A donor in a parabolic well and a perpendicular magnetic field

The confinement has ω_z = 0.5, and B = 0.2 lies along z. In effective atomic units and without spin, H = ½(p + A)² + 0.125z² − 1/r, with A = (−0.1y, 0.1x, 0). Enclose E, the lowest level with L_z = m = 0 and even parity under z → −z, in the 3D continuum.

Bounds, including intermediate ones, are rounded outwards (lower ones down, upper ones up). Gaps and percentages come from the printed numbers.

In this sector H = H₀ − 1/r with H₀ = ½p² + 0.005ρ² + 0.125z², where ρ² = x² + y². Its transverse frequency is 0.1. Its spectrum in the sector starts at E₀ = 0.1 + 0.5·0.5 = 0.35.

Dropping the harmonic terms leaves the Coulomb level n = 1, so E ≥ −1/2. By the diamagnetic inequality, 0.465(p + A)² − 1/r ≥ −0.5/0.93. The rest of H is at least 0.0731, so E ≥ −0.4646. Giving 0.455p² to the attraction puts its level n = 1 at −0.5/0.91. Then H₀ − 0.455p² starts at 0.35·√0.09 ≥ 0.1050. Together, E ≥ −0.4445. From above, the trial function e^(−λr) with nℓ = 1s has ⟨H⟩ = 0.5λ² − λ + 0.135/λ², and λ = 1.2 gives E ≤ −0.3862.

To prove E ≥ ε, show that H − ε has no negative eigenvalue. For a share t of the kinetic energy, write H − ε = [t(p² + λ²)/2 − 1/r] + W. The bracket is diagonal in the Sturmians, which are Coulomb functions with the common exponent λ and ⟨1/r⟩ = 1. Its entries are tλn − 1, with n = radial nodes + ℓ + 1, so only the first few are negative. If W ≥ 0, then W ≥ WP(PWP)⁻¹PW for any projector P (Aronszajn), and with P on a few Sturmians that leaves a finite matrix. For one function φ, with w = ⟨s, Wφ⟩ on each Sturmian s, the determinant changes sign, so that one negative eigenvalue is lifted, if ⟨φ, Wφ⟩ + Σw²/(tλn − 1) < 0. Sturmians left out of a table have w = 0.

Take t = 0.706, λ = 1.3 and ε = −0.4074. Then H₀ − 0.353p² starts at 0.35·√0.294 ≥ 0.18977. That is at least ε + tλ²/2 = 0.18917, so W ≥ 0. For the single Sturmian φ with nℓ = 1s,
  Wφ = [0.3822/r − 0.4376 + 0.005ρ² + 0.125z²]φ.
The table has each operator's element between s and φ at λ = 1. By scaling, w is their sum with the weights −0.4376/1.3 ≈ −0.33662, 0.005/1.3³ ≈ 0.0022758 and 0.125/1.3³ ≈ 0.056896, plus 0.3822 for s = φ.
s (nℓ) | overlap | ρ² | z² | w | tλn − 1 | w²/(tλn − 1)
1s | 1 | 2 | 1 | 0.10703 | −0.0822 | −0.13936
2s | −√2/2 | −3√2 | −3√2/2 | 0.10768 | 0.8356 | 0.013876
3s | 0 | 2√3 | √3 | 0.10643 | 1.7534 | 0.0064602
3d | 0 | −√6 | √6 | 0.13379 | 1.7534 | 0.010209
4s | 0 | −1 | −1/2 | −0.030724 | 2.6712 | 3.53e-4
4d | 0 | 1 | −1 | −0.054620 | 2.6712 | 0.0011169
The last column and ⟨φ, Wφ⟩ = 0.10703 add up to −3.1e-4 < 0. That lifts the bracket's only negative entry, so E ≥ −0.4074.

A mixture φ = Σ c·s does better, at t = 0.87, λ = 1.1 and ε = −0.406. Then H₀ − 0.435p² starts at 0.35·√0.13 ≥ 0.12619. That covers ε + tλ²/2 = 0.12035. With ⟨X⟩ for ⟨s, Xφ⟩ at λ = 1.1,
  w = ⟨s, Wφ⟩ = 0.143·n·c − 0.199⟨1⟩ + 0.005⟨ρ²⟩ + 0.125⟨z²⟩.
s (nℓ) | c | ⟨1⟩ | ⟨ρ²⟩ | ⟨z²⟩ | w | tλn − 1 | w²/(tλn − 1)
1s | 8 | 6.630 | 8.833 | 4.417 | 0.4209 | −0.043 | −4.120
2s | 1 | −3.3244 | −14.982 | −7.4910 | −0.06373 | 0.914 | 0.0044
3s | 0 | −1.1134 | 6.0983 | 3.0492 | 0.6332 | 1.871 | 0.2143
3d | 0 | 0 | −8.216 | 8.216 | 0.9859 | 1.871 | 0.5195
4s | 0 | 0 | 3.552 | 1.776 | 0.2398 | 2.828 | 0.020
4d | 0 | 0 | −0.3646 | 0.3646 | 0.04375 | 2.828 | 6.8e-4
5s | 0 | 0 | −2.376 | −1.188 | −0.1604 | 3.785 | 0.0068
5d | 0 | 0 | 1.988 | −1.988 | −0.2386 | 3.785 | 0.015
Here Σ cw = 3.303 and the last column sums to −3.339. Their total is negative, so E ≥ −0.406.

Now P takes all Sturmians with n ≤ N. The upper bound is Rayleigh–Ritz's in the same shells, with its own λ, and both are checked in interval arithmetic.
N | functions | λ | t | lower | upper | gap/binding | seconds, given λ
1 | 1 | 1.3 | 0.706 | −0.4072 | −0.386 | 0.028 | 0.01
2 | 2 | 1.7 | 0.459 | −0.4066 | −0.392 | 0.019 | 0.01
3 | 4 | 1.4 | 0.629 | −0.40366 | −0.40245 | 0.0016 | 0.01
5 | 9 | 1.4 | 0.629 | −0.403381 | −0.403274 | 1.4e-4 | 0.01
7 | 16 | 2 | 0.3434 | −0.4033304 | −0.4033176 | 1.7e-5 | 0.02
10 | 30 | 2 | 0.3434 | −0.40332384 | −0.40332365 | 2.5e-7 | 0.02
λ and t are only roughly tuned in each row, so a row can do worse than an earlier bound. The binding energy obeys 0.75332365 ≤ E₀ − E ≤ 0.75332384, and relative gaps use its lower end. The earlier lower bounds fall short of the best upper one by 13% (free atom), 8.1% (diamagnetic inequality), 5.5% (shared kinetic energy), 0.54% (one-function projection) and 0.36% (mixture).

Perturbation theory from −1/2 adds 0.135 at first order, and −0.06531 (ℓ = 0) and −0.048 (ℓ = 2) at second order. Its total, −0.4783, is below the best lower bound by 10% of the binding energy.

Keeping only the lowest angular momenta, at N = 7 and the same λ, with t searched afresh:
max ℓ | its weight in ψ at N = 10 (uncertified) | lower | upper
0 | 0.99206 | −0.4058 | −0.3942
2 | 0.00777 | −0.403385 | −0.40300
4 | 1.7e-4 | −0.4033319 | −0.403306

The best Ritz function's moments (uncertified), with the first trial's in brackets, are ⟨1/r⟩ ≈ 1.12 (1.20), ⟨ρ²⟩ ≈ 1.61 (1.39) and ⟨z²⟩ ≈ 0.566 (0.694).

Varying B:
B | E₀ | binding at least | at most
0.07 | 0.285 | 0.69551 | 0.69552
0.14 | 0.32 | 0.72746 | 0.72747
0.2 | 0.35 | 0.75332 | 0.75333
0.28 | 0.39 | 0.78573 | 0.78580

The sector's lowest level of H + gρ² is concave in g, and its slope is the mean ⟨ρ²⟩. So the chords between lower bounds at ±g and E ≤ −0.40332365 enclose that mean.
g | lower at g | lower at −g | mean ≥ | ≤
0.002 | −0.40014052 | −0.40656557 | 1.591 | 1.621
0.0001 | −0.40316333 | −0.40348459 | 1.6032 | 1.6094
0.00002 | −0.40329171 | −0.40335606 | 1.597 | 1.621
The magnetic moment is −dE/dB = −0.05⟨ρ²⟩, so it lies between −0.08047 and −0.08016.